Glauber dynamics of a lattice gas on the breathing pyrochlore lattice

Every site of the breathing pyrochlore lattice (each site has 3 up-tetrahedron bonds and 3 down-tetrahedron bonds) has a particle (●) or none (○). A configuration's weight has a factor 3/2 per up-tetrahedron bond with both ends occupied, 1/2 per down-tetrahedron bond with both ends occupied and 1/4 per particle. At rate 1 each site is redrawn given the rest. Bound the generator's least nonzero decay rate Δ, for all large periodic systems whose sides are multiples of 6 cells.

All bounds and ranges are rounded outwards (lower limits down, upper ones up). The percentage width comes from the printed bounds.

Dobrushin's bound. A one-site difference between two coupled copies heals at rate 1. It spreads to a neighbour no faster than its influence, the total variation by which it changes that neighbour's law. So Δ ≥ 1 − Σ influence. Throughout, outside neighbours are treated as independent, even if shared or adjacent, which only adds cases. A site's law, as one neighbour (the partner) changes, with one row for each value of its odds:
other neighbours | odds ●:○ without the partner | P(●) if the partner is ●, ○ | influence (decimals rounded up)
up-tetrahedron bond (largest only):
up-tetrahedron ●●, down-tetrahedron ●●○ | 9:64 | 27/155, 9/73 | 576/11315
up-tetrahedron ●●, down-tetrahedron ●○○ | 9:32 | 27/91, 9/41 | 288/3731
up-tetrahedron ●●, down-tetrahedron ○○○ | 9:16 | 27/59, 9/25 | 144/1475
up-tetrahedron ●○, down-tetrahedron ●●○ | 3:32 | 9/73, 3/35 | 96/2555
up-tetrahedron ●○, down-tetrahedron ●○○ | 3:16 | 9/41, 3/19 | 48/779
up-tetrahedron ●○, down-tetrahedron ○○○ | 3:8 | 9/25, 3/11 | 24/275
up-tetrahedron ○○, down-tetrahedron ●○○ | 1:8 | 3/19, 1/9 | 8/171
up-tetrahedron ○○, down-tetrahedron ○○○ | 1:4 | 3/11, 1/5 | 4/55
down-tetrahedron bond (largest only):
up-tetrahedron ●●●, down-tetrahedron ●● | 27:128 | 27/283, 27/155 | 0.0788
up-tetrahedron ●●●, down-tetrahedron ●○ | 27:64 | 27/155, 27/91 | 0.1226
up-tetrahedron ●●●, down-tetrahedron ○○ | 27:32 | 27/91, 27/59 | 864/5369
up-tetrahedron ●●○, down-tetrahedron ●○ | 9:32 | 9/73, 9/41 | 288/2993
up-tetrahedron ●●○, down-tetrahedron ○○ | 9:16 | 9/41, 9/25 | 144/1025
up-tetrahedron ●○○, down-tetrahedron ●○ | 3:16 | 3/35, 3/19 | 48/665
up-tetrahedron ●○○, down-tetrahedron ○○ | 3:8 | 3/19, 3/11 | 24/209
up-tetrahedron ○○○, down-tetrahedron ○○ | 1:4 | 1/9, 1/5 | 4/45
With the largest influences rounded up, 1 − (3·0.0977 + 3·0.161) gives Δ ≥ 0.2239.

Pairs. Minus the generator is a sum H of projectors hₓ = 1 − (conditional average over site x), which commute unless adjacent, so H² ≥ H + Σ{h,h′} over bonds. Also {h,h′} ≥ −c(h + h′), with c the two sites' maximal correlation given the rest. The largest distinct values:
bond | their odds without each other | joint weights | c²
up-tetrahedron | 9:16, 9:16 | [[243,288], [288,512]] | 41472²/(531·800·531·800) = 0.00953
down-tetrahedron | 27:32, 27:32 | [[729,1728], [1728,2048]] | 1492992²/(2457·3776·2457·3776) = 0.0259
So the largest c on each bond equals the largest influence, and this gains nothing on Dobrushin.

The coefficient of h may depend on the other sites, which h leaves alone. An exact check shows {h,h′} + ah + a′h′ ≥ 0 with these a, listed by the site's odds without its partner, for partner ●, ○:
up-tetrahedron bond: 9:128 → −0.04, 0.08; 9:64 → 0.01, 0.07; 9:32 → 0.04, 0.1; 9:16 → 0.04, 0.16; 3:64 → −0.06, 0.09; 3:32 → −0.01, 0.07; 3:16 → 0.01, 0.08; 3:8 → 0.03, 0.13; 1:32 → −0.05, 0.07; 1:16 → −0.03, 0.07; 1:8 → −0.01, 0.08; 1:4 → 0.01, 0.1
down-tetrahedron bond: 27:128 → 0.22, 0.07; 27:64 → 0.22, 0.11; 27:32 → 0.21, 0.14; 9:64 → 0.19, 0.05; 9:32 → 0.22, 0.08; 9:16 → 0.26, 0.11; 3:32 → 0.14, 0.04; 3:16 → 0.2, 0.07; 3:8 → 0.25, 0.09; 1:16 → 0.11, 0.03; 1:8 → 0.15, 0.05; 1:4 → 0.21, 0.08
Over its bonds, a site's a add up, for example, to 0.1 + 2·0.01 + 2·0.08 + 0.26 = 0.54 amid up-tetrahedron ●●○, down-tetrahedron ●○○; 0.16 + 2·0.03 + 3·0.11 = 0.55 amid up-tetrahedron ●●○, down-tetrahedron ○○○; 2·0.07 − 0.03 + 0.04 + 2·0.2 = 0.55 amid up-tetrahedron ●○○, down-tetrahedron ●●○; 2·0.08 − 0.01 + 2·0.07 + 0.25 = 0.54 amid up-tetrahedron ●○○, down-tetrahedron ●○○; 2·0.13 + 0.01 + 3·0.09 = 0.54 amid up-tetrahedron ●○○, down-tetrahedron ○○○; 3·0.08 + 2·0.05 + 0.21 = 0.55 amid up-tetrahedron ○○○, down-tetrahedron ●○○; 3·0.1 + 3·0.08 = 0.54 amid up-tetrahedron ○○○, down-tetrahedron ○○○. The largest possible sum is 0.55, so Δ ≥ 0.45.

Clusters. A semidefinite program shares the products in H² among the bonds and the connected sets of k sites, so that each set's Σb{h,h′} + Σah is ≥ 0 for every boundary. Then Δ ≥ 1 − Σa, summed over the sets that contain a site.
k | shapes | boundary cases | Δ ≥ (each a constant) | Δ ≥ (each a depends on the neighbours) | unknowns in the latter | seconds
2 | 2 | 156 | 0.224 | 0.487 | 48 | 0.08
3 | 3 | 1692 | 0.488 | 0.628 | 185 | 4
Without the positive products of non-neighbours, k = 3 gives 0.628.

Upper bound. Δ ≤ ⟨H²⟩/⟨H⟩ for any test function. Take Σεₓuₓ, with u = 1, 0 on ●, ○ and ε having phases in multiples of π/3 whose differences have mean cosine 1 on up-tetrahedron bonds and −1/3 on down-tetrahedron bonds (averaging over the pattern's symmetric images gives every such bond that mean). With dₓ = hₓuₓ, the ratio is 1 + 2Σ_bonds Re(ε*ε′)⟨dd′⟩/Σ_sites |ε|²⟨d²⟩. Each average lies between its extremes over all boundary conditions of a surrounding patch:
patch | ⟨d²⟩ | ⟨dd′⟩ up-tetrahedron | ⟨dd′⟩ down-tetrahedron | Δ ≤
10 sites (0.02 s) | 0.109 to 0.158 | −0.011 to −0.0054 | 0.0082 to 0.0156 | 0.846
14 sites (0.03 s) | 0.114 to 0.155 | −0.0107 to −0.0059 | 0.0084 to 0.0154 | 0.832
20 sites (0.5 s) | 0.126 to 0.153 | −0.0104 to −0.0067 | 0.009 to 0.015 | 0.810
Per cell, the last is 1 + (−12·0.0067 − 4·0.009)/(4·0.153). So 0.628 ≤ Δ ≤ 0.810, a width of 22% of the upper bound.